The critical coupling of a finite-range well in three dimensions

(a) A particle in three dimensions has H = p² − λv, with ħ = 1, v = 2 − r for r < 1 and v = 0 beyond. Enclose the coupling λ₁ above which it has a negative level with angular momentum ℓ = 1.
(b) As in (a), with v = 2 − r² in place of 2 − r.

Bounds are rounded outwards (lower ones down, upper ones up), and β is rounded up. Gaps and percentages come from the rounded numbers as printed.

(a) Writing ψ = rYf(r), with Y a spherical harmonic, makes f a radial function in 5 dimensions, with ∇²f = f″ + 4f′/r and weight r⁴. At zero energy f ∝ 1/r³ outside, so f′(1) = −3f(1). Let G invert f ↦ −∇²f; here Grⁿ = ((n + 5)/3 − rⁿ⁺²)/((n + 2)(n + 5)). Then 1/λ₁ is the top eigenvalue of the positive Birman–Schwinger operator K = Gv. The trace of K is (Gv)(0) = 1/3 − 1/9 = 2/9, so λ₁ ≥ 9/2 = 4.5.

For f > 0 and g = Kf, −∇²g = vf, so Barta's inequality and the Rayleigh quotient of g give inf f/g ≤ λ₁ ≤ ∫vfg/∫vg². Integrals use ∫rⁿ = 1/(n + 5) with the weight.

With f = 1, vf = 2 − r and g = (1/90)h, where h = 20 − 18r² + 5r³.
  (20 − 18r² + 5r³)(f/g − 9/2) = 81r² − 45r³/2 = r²(81 − 45r/2) ≥ 0
  ∫vfh = 8 − 10/3 − 36/7 + 7/2 − 5/9 = 311/126
  ∫vh² = 160 − 200/3 − 1440/7 + 140 + 448/9 − 342/5 + 230/11 − 25/12 = 385621/13860
So λ₁ ≥ 9/2 = 4.5 and λ₁ ≤ 90·(311/126)/(385621/13860) < 7.99.

By the trace, K's other eigenvalues are at most 2/9 − 385621/3078900 ≤ 0.097 = β. This f has ∫vf² = 2/5 − 1/6 = 7/30, and Temple's inequality for K gives λ₁ ≥ (∫vfg − β∫vf²)/(∫vg² − β∫vfg) = (311/11340 − 0.097·(7/30))/(385621/112266000 − 0.097·(311/11340)) = 19998/3233 > 6.18.

So 6.18 ≤ λ₁ ≤ 7.99, a gap of 23% of λ₁ itself. Numerically (uncertified) λ₁ ≈ 7.829. On the same scale the lower bounds 4.50, 4.50 and 6.18 miss it by 43%, 43% and 21%, and the upper by 2.1%.

(b) The trace of K is (Gv)(0) = 1/3 − 1/12 = 1/4, so λ₁ ≥ 4.

With f = 1, vf = 2 − r² and g = (1/140)h, where h = 35 − 28r² + 5r⁴.
  (35 − 28r² + 5r⁴)(f/g − 4) = 112r² − 20r⁴ = r²(112 − 20r²) ≥ 0
  ∫vfh = 14 − 13 + 38/9 − 5/11 = 472/99
  ∫vh² = 490 − 735 + 4228/9 − 154 + 330/13 − 5/3 = 11056/117
So λ₁ ≥ 4 and λ₁ ≤ 140·(472/99)/(11056/117) = 53690/7601 < 7.07.

By the trace, K's other eigenvalues are at most 1/4 − 7601/53690 ≤ 0.11 = β. This f has ∫vf² = 2/5 − 1/7 = 9/35, and Temple's inequality for K gives λ₁ ≥ (∫vfg − β∫vf²)/(∫vg² − β∫vfg) = (118/3465 − 0.11·(9/35))/(691/143325 − 0.11·(118/3465)) > 5.36.

So 5.36 ≤ λ₁ ≤ 7.07, a gap of 25% of λ₁ itself. Numerically (uncertified) λ₁ ≈ 6.921. On the same scale the lower bounds 4.00, 4.00 and 5.36 miss it by 42%, 42% and 23%, and the upper by 2.2%.